Choosing moments to bound the energy of 2,7-naphthoquinodimethane in the Hubbard model

The molecule is C₁₂H₁₀, with the SMILES [CH2]c1ccc2ccc([CH2])cc2c1. Its 12 carbons, numbered in that order, have one π orbital each, and the 13 bonds are 1–2–…–9, 10–11–12, 2–12, 5–11 and 8–10. The Hamiltonian is H = −t Σ hᵢⱼ + U Σ nᵢ↑nᵢ↓, where hᵢⱼ = Σσ (c†ᵢσ cⱼσ + h.c.) hops along a bond. Here t = 1 and U = 3, so energies are in units of t.

E₀ is the lowest energy of this finite lattice model with 12 π electrons. Which of 10 families of constraints raise a lower bound on it most?

Bounds are rounded outwards (lower ones down, upper ones up), and in the table of candidates, shares between 1.5% and 2% are rounded down. Unless stated otherwise, gaps and percentages come from the printed numbers.

The Hückel levels are ±2.358, ±1.848, ±1.414, ±1.199, ±0.765 and 0 (twice), so 12 free electrons leave an open shell, with two in the two orbitals at 0, at a total of −15.17. With the interaction, the best determinant found, with Sᶻ = 1, gives E₀ ≤ −7.5382, and a Lanczos vector of spin 1 over 853,776 determinants gives E₀ ≤ −8.5631. Their difference, 1.0249, serves as the correlation energy.

A ground state makes the matrix ⟨A†B⟩ positive semidefinite for A, B in any list of operators, and has ⟨A†(Σnᵢ − 12)⟩ = 0, so the least ⟨H⟩ under these conditions is a lower bound. The first list has 1, cᵢσ, nᵢ, nᵢ↑nᵢ↓, cᵢ↑cᵢ↓, the spins Sᵢ and their adjoints. Averaging over spin rotations, particle–hole conjugation and the symmetry (1↔9, 2↔8, 3↔7, 4↔6, 10↔12) leaves 169 unknown moments, and the bound is −15.1700, which up to rounding is no better than dropping the interaction. No state has the optimal moments found. They make atom 2 empty, single and double with probabilities p₀ = 0.000, p₁ = 1.000 and p₂ = 0.000, for which Cauchy–Schwarz limits √(⟨h₁₂⟩² + ⟨h₂₃⟩² + ⟨h₂,₁₂⟩²) to √(8p₁)(√p₀ + √p₂) = 0.00, yet they have √(1.296² + 0.962² + 1.098²) = 1.95.

At atom 2 the equations of motion are
  [c₂↑, H] = −c₁↑ − c₃↑ − c₁₂↑ + 3n₂↓c₂↑,
  [n₂↓c₂↑, H] = 3n₂↓c₂↑ − (n₂↓c₁↑ − S⁻₂c₁↓ + c†₁↓c₂↑c₂↓) − (n₂↓c₃↑ − S⁻₂c₃↓ + c†₃↓c₂↑c₂↓) − (n₂↓c₁₂↑ − S⁻₂c₁₂↓ + c†₁₂↓c₂↑c₂↓).
They suggest some of these 10 candidates, each taken together with adjoints, spin-rotated images and i ↔ j:
- Hubbard operators: nᵢ↓cᵢ↑ on the 12 atoms
- bond hops: c†ᵢσ cⱼσ′ on the 13 bonds
- spin-dressed electrons: Sᶻᵢcⱼ↑ + S⁻ᵢcⱼ↓ on the 13 bonds
- pair-dressed holes: c†ⱼ↓cᵢ↑cᵢ↓ on the 13 bonds
- spin-3/2 operators: S⁺ᵢcⱼ↓ on the 13 bonds
- spin twists: Sᵢ×Sⱼ on the 13 bonds
- distant spin dressings: Sᶻᵢcₖ↑ + S⁻ᵢcₖ↓ on the 18 pairs i, k two bonds apart
- distant pair dressings: c†ₖ↓cᵢ↑cᵢ↓ on the 18 pairs i, k two bonds apart
- two-site density matrices: ρ ⪰ 0 on the 13 bonds
- three-site density matrices: ρ ⪰ 0 on the 18 connected triples

Each round tries every candidate left. The table gives the share of the remaining gap that it closes, and the best is kept. A row ends when its family is kept. We stop after six rounds. Figures for sets whose bounds aren't printed use unrounded values.

candidate | round 1 | round 2 | round 3 | round 4 | round 5 | round 6
Hubbard operators | 84%
bond hops | 77% | <0.1% | 8% | 1% | 4% | 3%
spin-dressed electrons | 0% | 55%
pair-dressed holes | 44% | 7% | 1.5% | 3%
spin-3/2 operators | 0% | 0% | 15% | 0% | 0% | 0%
spin twists | 0% | 0% | 7% | 1% | 1% | 1%
distant spin dressings | 0% | 31% | 37%
distant pair dressings | 0% | 3% | 2% | 1.7% | 13% | 10%
two-site density matrices | 30% | 0% | <0.1% | 0.5% | 3% | 0%
three-site density matrices | 64% | 15% | 22% | 2% | 14%

round | added | moments | largest block | seconds for the kept set | E₀ ≥ | gap/correlation energy
1 | Hubbard operators | 218 | 14 | 0.03 | −9.6116 | 102%
2 | spin-dressed electrons | 418 | 28 | 0.08 | −9.0317 | 46%
3 | distant spin dressings | 932 | 46 | 0.3 | −8.8605 | 29%
4 | pair-dressed holes | 1416 | 60 | 0.9 | −8.8513 | 28%
5 | three-site density matrices | 1612 | 60 | 1.5 | −8.8123 | 24%
6 | distant pair dressings | 2490 | 78 | 4.1 | −8.7884 | 22%

The spin-dressed electrons work together with the Hubbard operators: they raise the bound by under 0.001 in round 1, but by 0.5799 in round 2. Once the Hubbard operators are in, the gain from bond hops falls from 5.069 to under 0.001. Leaving one family out of the final set multiplies its gap by 2.9 (Hubbard operators), 2.1 (spin-dressed electrons), 1.30 (distant spin dressings), 1.25 (pair-dressed holes), 1.12 (three-site density matrices) and 1.11 (distant pair dressings).

Here are some uncertified moments of the optima found, beside the symmetry-averaged trial state's. Spin correlations are left out where the energy needn't fix them yet.

moment | round 1 | round 2 | round 6 | trial state
⟨n₁↑n₁↓⟩ | 0.058 | 0.068 | 0.073 | 0.074
⟨n₂↑n₂↓⟩ | 0.143 | 0.145 | 0.154 | 0.160
⟨n₃↑n₃↓⟩ | 0.108 | 0.122 | 0.130 | 0.137
⟨n₄↑n₄↓⟩ | 0.115 | 0.126 | 0.133 | 0.140
⟨n₅↑n₅↓⟩ | 0.131 | 0.147 | 0.151 | 0.161
⟨h₁₂⟩ | 1.136 | 1.051 | 1.040 | 1.023
⟨h₂₃⟩ | 0.931 | 0.916 | 0.916 | 0.900
⟨h₂,₁₂⟩ | 0.990 | 1.000 | 1.015 | 1.036
⟨h₃₄⟩ | 1.236 | 1.254 | 1.265 | 1.296
⟨h₄₅⟩ | 0.997 | 0.987 | 0.978 | 0.959
⟨S₁·S₂⟩ | – | −0.310 | −0.277 | −0.263
⟨S₂·S₃⟩ | – | −0.247 | −0.182 | −0.170
⟨S₂·S₁₂⟩ | – | −0.277 | −0.224 | −0.233
⟨S₃·S₄⟩ | – | −0.388 | −0.362 | −0.360

The mean occupations per one-electron orbital, each rounded on its own, are:

level | round 1 | round 2 | round 6 | trial state
−2.358 | 1.953 | 1.924 | 1.915 | 1.923
−1.848 | 1.927 | 1.898 | 1.897 | 1.895
−1.414 | 1.883 | 1.877 | 1.879 | 1.874
−1.199 | 1.848 | 1.849 | 1.865 | 1.857
−0.765 | 1.714 | 1.755 | 1.778 | 1.781
0.000 | 1.000 | 1.000 | 1.000 | 1.000
0.765 | 0.286 | 0.245 | 0.222 | 0.219
1.199 | 0.152 | 0.151 | 0.135 | 0.143
1.414 | 0.117 | 0.123 | 0.121 | 0.126
1.848 | 0.073 | 0.102 | 0.103 | 0.105
2.358 | 0.047 | 0.076 | 0.085 | 0.077

With the multipliers checked in interval arithmetic, the families kept give −8.7884 ≤ E₀ ≤ −8.5631. For other values of U, here is the bracket with the first list and Hubbard operators, and the share of it that one more family closes.

U | 1 | 2 | 4 | 8 | 16
E₀ ≤ | −12.565 | −10.365 | −7.141 | −4.056 | −2.109
E₀ ≥ | −12.906 | −11.078 | −8.431 | −5.477 | −3.082
bond hops | 0% | 0% | 0.2% | 0.4% | 0.3%
spin-dressed electrons | 60% | 59% | 53% | 53% | 56%
pair-dressed holes | 8% | 7% | 6% | 5% | 2%
spin-3/2 operators | 0% | 0% | 0% | 0% | 0%
spin twists | 0% | 0% | 0% | 0% | 0%
distant spin dressings | 48% | 38% | 27% | 18% | 10%
distant pair dressings | 11% | 5% | 2% | 0.5% | 0.1%
two-site density matrices | 0% | 0% | 0% | 0% | 0%
three-site density matrices | 8% | 12% | 18% | 28% | 37%